Stacking of close-packed layers, with J₁, J₂, J₃, K and L

An infinite stack of close-packed layers has each layer in position A, B or C, unlike the one below. Let σᵢ = +1 if the step to layer i is A→B, B→C or C→A, and −1 otherwise. The energy is the sum over i of w = −J₁σᵢ₋₁σᵢ − J₂σᵢ₋₂σᵢ − J₃σᵢ₋₃σᵢ − Kσᵢ₋₄σᵢ₋₃σᵢ₋₁σᵢ − Lσᵢ₋₅σᵢ₋₃σᵢ₋₂σᵢ. Bound the least energy per layer, E₀, over all sequences, for (J₁, J₂, J₃, K, L) = (−5, 8, 7, −6, −3), (−1, −1, −3, −3, −2) and (2, −3, 1, 1, −2).

Call a layer h if its two neighbours have the same position, and c otherwise. Then σ changes sign exactly at the h layers, so the letters fix every term. A sequence is a walk v → v′ on 16 states, the last four symbols, and w(x) is the cost of appending x. For any function u, u(v′) − u(v) telescopes, so E₀ ≥ min [w + u(v′) − u(v)] over all steps. Any cycle's mean cost is an upper bound, and the best u reaches the minimum mean cycle.

For (−5, 8, 7, −6, −3), no step is cheaper than appending h to hcch, so E₀ ≥ −5 − 8 − 7 − 6 − 3 = −29. Let fₖ(v) = min [w + fₖ₋₁(v′)], with f₀ = 0, be the least cost of k steps from v.

v | w(c) | w(h) | f₁ | f₂ | f₃ | f₄ | f₅ | f₆ | f₇
cccc | −1 | 1 | −1 | −22 | −31 | −34 | −37 | −40 | −55
ccch | 23 | −23 | −23 | −32 | −35 | −38 | −41 | −56 | −65
cchc | 13 | −13 | −13 | −30 | −45 | −48 | −51 | −54 | −69
cchh | 9 | −9 | −9 | −12 | −15 | −18 | −33 | −42 | −47
chcc | −19 | 19 | −19 | −26 | −35 | −48 | −57 | −60 | −63
chch | 17 | −17 | −17 | −32 | −35 | −38 | −41 | −56 | −65
chhc | −5 | 5 | −5 | −18 | −25 | −34 | −47 | −56 | −59
chhh | 3 | −3 | −3 | −6 | −9 | −24 | −33 | −38 | −47
hccc | −7 | 7 | −7 | −16 | −29 | −38 | −41 | −44 | −49
hcch | 29 | −29 | −29 | −38 | −41 | −44 | −47 | −62 | −71
hchc | 7 | −7 | −7 | −24 | −39 | −42 | −45 | −50 | −63
hchh | 15 | −15 | −15 | −18 | −21 | −24 | −39 | −48 | −53
hhcc | −13 | 13 | −13 | −20 | −29 | −42 | −51 | −54 | −57
hhch | 11 | −11 | −11 | −26 | −29 | −32 | −35 | −50 | −59
hhhc | 1 | −1 | −1 | −12 | −27 | −30 | −41 | −50 | −53
hhhh | −3 | 3 | −3 | −4 | −15 | −30 | −33 | −44 | −53

Cutting the walk into free pieces of k steps gives E₀ ≥ min fₖ/k = −29, −19, −15, −12, −57/5, −31/3, −71/7. Karp's algorithm finds the cycle (cccchhhh) = 24R, which gives E₀ ≤ −7, leaving gaps of 80%, 44%, 29%, 18%, 16%, 12%, 11%. Gaps are relative to the full range of the energy per layer, from the minimum to the maximum mean cycle, 82/3. Take u = min [fₖ + 7k] over k = 0 to 7. Then no excess Δ = w + u(v′) − u(v) + 7 is negative:

v | u | Δ(c) | Δ(h)
cccc | −10 | 6 | 0
ccch | −18 | 24 | 0
cchc | −24 | 22 | 0
cchh | −2 | 4 | 0
chcc | −22 | 0 | 24
chch | −18 | 24 | 0
chhc | −14 | 0 | 14
chhh | 0 | 2 | 0
hccc | −10 | 0 | 6
hcch | −24 | 36 | 0
hchc | −18 | 10 | 0
hchh | −8 | 16 | 0
hhcc | −16 | 0 | 12
hhch | −12 | 12 | 0
hhhc | −8 | 0 | 2
hhhh | −4 | 0 | 10

Δ vanishes along hhhh → hhhc → hhcc → hccc → cccc → ccch → cchh → chhh → hhhh, which repeats (cccchhhh), the polytype 24R with layers ABCABCBCBCABCACACABCABAB, so E₀ = (K − J₂)/2 = −7. No other cycle ties. A cheapest fault, …(cccchhhh) chhhh (cccchhhh)…, pays 2 on hhhc → hhch. Now vary K alone. As E₀ is concave, certificates at the crossings and limits (not shown) prove the whole table.

a ground state | E₀ | range
(ccchhh) = 12H | (1 + 3K)/3 | K ≤ −29/3
(cccchhh) = 14H | (5K − 17)/7 | −29/3 ≤ K ≤ −22/3
(cccchhhh) = 24R | (K − 8)/2 | −22/3 ≤ K ≤ −38/7
(chhhh) = 15R | (−39 − K)/5 | −38/7 ≤ K ≤ 1
(c) = 3C | −7 − K | K ≥ 1

For (−1, −1, −3, −3, −2), no step is cheaper than appending h to cccc, so E₀ ≥ −1 − 1 − 3 − 3 − 2 = −10.

v | w(c) | w(h) | f₁ | f₂ | f₃ | f₄ | f₅
cccc | 10 | −10 | −10 | −12 | −16 | −20 | −20
ccch | −2 | 2 | −2 | −6 | −10 | −10 | −14
cchc | 4 | −4 | −4 | −8 | −8 | −12 | −14
cchh | 4 | −4 | −4 | −6 | −8 | −10 | −14
chcc | 0 | 0 | 0 | −6 | −8 | −12 | −16
chch | −4 | 4 | −4 | −4 | −8 | −10 | −12
chhc | −6 | 6 | −6 | −10 | −12 | −16 | −18
chhh | 2 | −2 | −2 | −4 | −6 | −10 | −12
hccc | 6 | −6 | −6 | −8 | −12 | −16 | −16
hcch | 2 | −2 | −2 | −6 | −8 | −10 | −12
hchc | 0 | 0 | 0 | −4 | −6 | −8 | −12
hchh | 8 | −8 | −8 | −10 | −12 | −14 | −18
hhcc | 4 | −4 | −4 | −6 | −10 | −12 | −14
hhch | −8 | 8 | −8 | −8 | −12 | −14 | −16
hhhc | −2 | 2 | −2 | −6 | −8 | −12 | −14
hhhh | −2 | 2 | −2 | −4 | −8 | −10 | −14

So E₀ ≥ min fₖ/k = −10, −6, −16/3, −5, −4. Karp's algorithm finds the cycle (ccchch) = 18R, which gives E₀ ≤ −8/3, leaving gaps of 58%, 26%, 21%, 18%, 11%. Gaps are relative to the full range, 38/3. Take u = min [fₖ + (8/3)k] over k = 0 to 5. Then no excess Δ = w + u(v′) − u(v) + 8/3 is negative:

v | u | Δ(c) | Δ(h)
cccc | −28/3 | 38/3 | 0
ccch | −2 | 0 | 16/3
cchc | −8/3 | 20/3 | 0
cchh | −4/3 | 8/3 | 0
chcc | −8/3 | 0 | 14/3
chch | −4/3 | 0 | 8/3
chhc | −16/3 | 0 | 26/3
chhh | 0 | 10/3 | 0
hccc | −16/3 | 14/3 | 0
hcch | −2/3 | 8/3 | 0
hchc | 0 | 0 | 4/3
hchh | −16/3 | 32/3 | 0
hhcc | −2 | 10/3 | 0
hhch | −16/3 | 0 | 32/3
hhhc | −4/3 | 0 | 2/3
hhhh | −2/3 | 0 | 14/3

Δ vanishes along chch → hchc → chcc → hccc → ccch → cchc → chch, which repeats (ccchch), the polytype 18R with layers ABCABACABCACBCABCB, so E₀ = (J₂ + J₃ + K + L − J₁)/3 = −8/3. The only other such cycle, (cchhhh) = 18R, shares no state with it, so there is no residual entropy. Now vary J₃ alone.

a ground state | E₀ | range
(h) = 2H | 5 + J₃ | J₃ ≤ −11
(cchch) = 15R | (3 + 3J₃)/5 | −11 ≤ J₃ ≤ −17/2
(ccchch) = 18R | (J₃ − 5)/3 | −17/2 ≤ J₃ ≤ −7/4
(ccchchhhhch) = 33R | (J₃ − 23)/11 | −7/4 ≤ J₃ ≤ −13/9
(chchhhh) = 14H | (−17 − J₃)/7 | −13/9 ≤ J₃ ≤ 1/2
(chchhh) = 6H | (−7 − J₃)/3 | 1/2 ≤ J₃ ≤ 19/2
(chchh) = 10H | (1 − 3J₃)/5 | 19/2 ≤ J₃ ≤ 31/3
(chh) = 9R | (13 − 3J₃)/3 | J₃ ≥ 31/3

For (2, −3, 1, 1, −2), no step is cheaper than appending c to cchh, so E₀ ≥ −2 − 3 − 1 − 1 − 2 = −9.

v | w(c) | w(h) | f₁ | f₂ | f₃ | f₄ | f₅ | f₆ | f₇ | f₈ | f₉ | f₁₀ | f₁₁
cccc | 1 | −1 | −1 | −8 | −11 | −12 | −15 | −16 | −21 | −22 | −25 | −28 | −29
ccch | −7 | 7 | −7 | −10 | −11 | −14 | −15 | −20 | −21 | −24 | −27 | −28 | −33
cchc | 3 | −3 | −3 | −4 | −7 | −8 | −13 | −14 | −17 | −20 | −21 | −26 | −29
cchh | −9 | 9 | −9 | −10 | −15 | −16 | −17 | −20 | −23 | −28 | −31 | −32 | −35
chcc | −1 | 1 | −1 | −4 | −5 | −12 | −15 | −16 | −19 | −20 | −25 | −26 | −29
chch | −1 | 1 | −1 | −4 | −5 | −10 | −11 | −14 | −17 | −18 | −23 | −26 | −27
chhc | 1 | −1 | −1 | −6 | −7 | −8 | −11 | −14 | −19 | −22 | −23 | −26 | −27
chhh | −3 | 3 | −3 | −8 | −13 | −14 | −15 | −18 | −19 | −26 | −29 | −30 | −33
hccc | −3 | 3 | −3 | −4 | −11 | −14 | −15 | −18 | −19 | −24 | −25 | −28 | −31
hcch | −3 | 3 | −3 | −6 | −7 | −12 | −13 | −16 | −17 | −20 | −25 | −28 | −29
hchc | −1 | 1 | −1 | −2 | −5 | −6 | −13 | −16 | −17 | −20 | −21 | −26 | −27
hchh | −5 | 5 | −5 | −6 | −11 | −12 | −13 | −16 | −19 | −24 | −27 | −28 | −31
hhcc | 3 | −3 | −3 | −6 | −9 | −10 | −15 | −16 | −19 | −20 | −23 | −28 | −31
hhch | −5 | 5 | −5 | −6 | −7 | −10 | −11 | −18 | −21 | −22 | −25 | −26 | −31
hhhc | 5 | −5 | −5 | −10 | −11 | −12 | −15 | −16 | −23 | −26 | −27 | −30 | −31
hhhh | −7 | 7 | −7 | −12 | −17 | −18 | −19 | −22 | −23 | −30 | −33 | −34 | −37

So E₀ ≥ min fₖ/k = −9, −6, −17/3, −9/2, −19/5, −11/3, −23/7, −15/4, −11/3, −17/5, −37/11. Karp's algorithm finds the cycle (cccchchhch) = 30R, which gives E₀ ≤ −13/5, leaving gaps of 67%, 35%, 32%, 20%, 13%, 11%, 7.1%, 12%, 11%, 8.3%, 8.0%. Gaps are relative to the full range, 48/5. Take u = min [fₖ + (13/5)k] over k = 0 to 11. Then no excess Δ = w + u(v′) − u(v) + 13/5 is negative:

v | u | Δ(c) | Δ(h)
cccc | −16/5 | 18/5 | 0
ccch | −24/5 | 0 | 34/5
cchc | −2/5 | 4 | 0
cchh | −38/5 | 0 | 68/5
chcc | −2 | 0 | 18/5
chch | 0 | 6/5 | 0
chhc | −6/5 | 12/5 | 0
chhh | −28/5 | 0 | 8/5
hccc | −18/5 | 0 | 22/5
hcch | −2 | 6/5 | 0
hchc | −2/5 | 0 | 4
hchh | −18/5 | 0 | 28/5
hhcc | −12/5 | 22/5 | 0
hhch | −14/5 | 0 | 34/5
hhhc | −26/5 | 52/5 | 0
hhhh | −48/5 | 0 | 48/5

Δ vanishes along hhch → hchc → chcc → hccc → cccc → ccch → cchc → chch → hchh → chhc → hhch, which repeats (cccchchhch), the polytype 30R with layers ABCABCBABACABCABACACBCABCACBCB, so E₀ = (J₂ + 3L − J₁ − J₃ − K)/5 = −13/5. No other cycle ties. A cheapest fault, …(cccchchhch) cccchchcccchchhch (cccchchhch)…, pays 6/5 on chch → hchc. Now vary K alone.

a ground state | E₀ | range
(ch) = 4H | K − 1 | K ≤ −11/6
(cccchch) = 7H | (K − 18)/7 | −11/6 ≤ K ≤ 1/2
(cccchchhch) = 30R | (−12 − K)/5 | 1/2 ≤ K ≤ 3
(cchchhch) = 8H | (−3 − K)/2 | 3 ≤ K ≤ 13/3
(chh) = 9R | (2 − 3K)/3 | K ≥ 13/3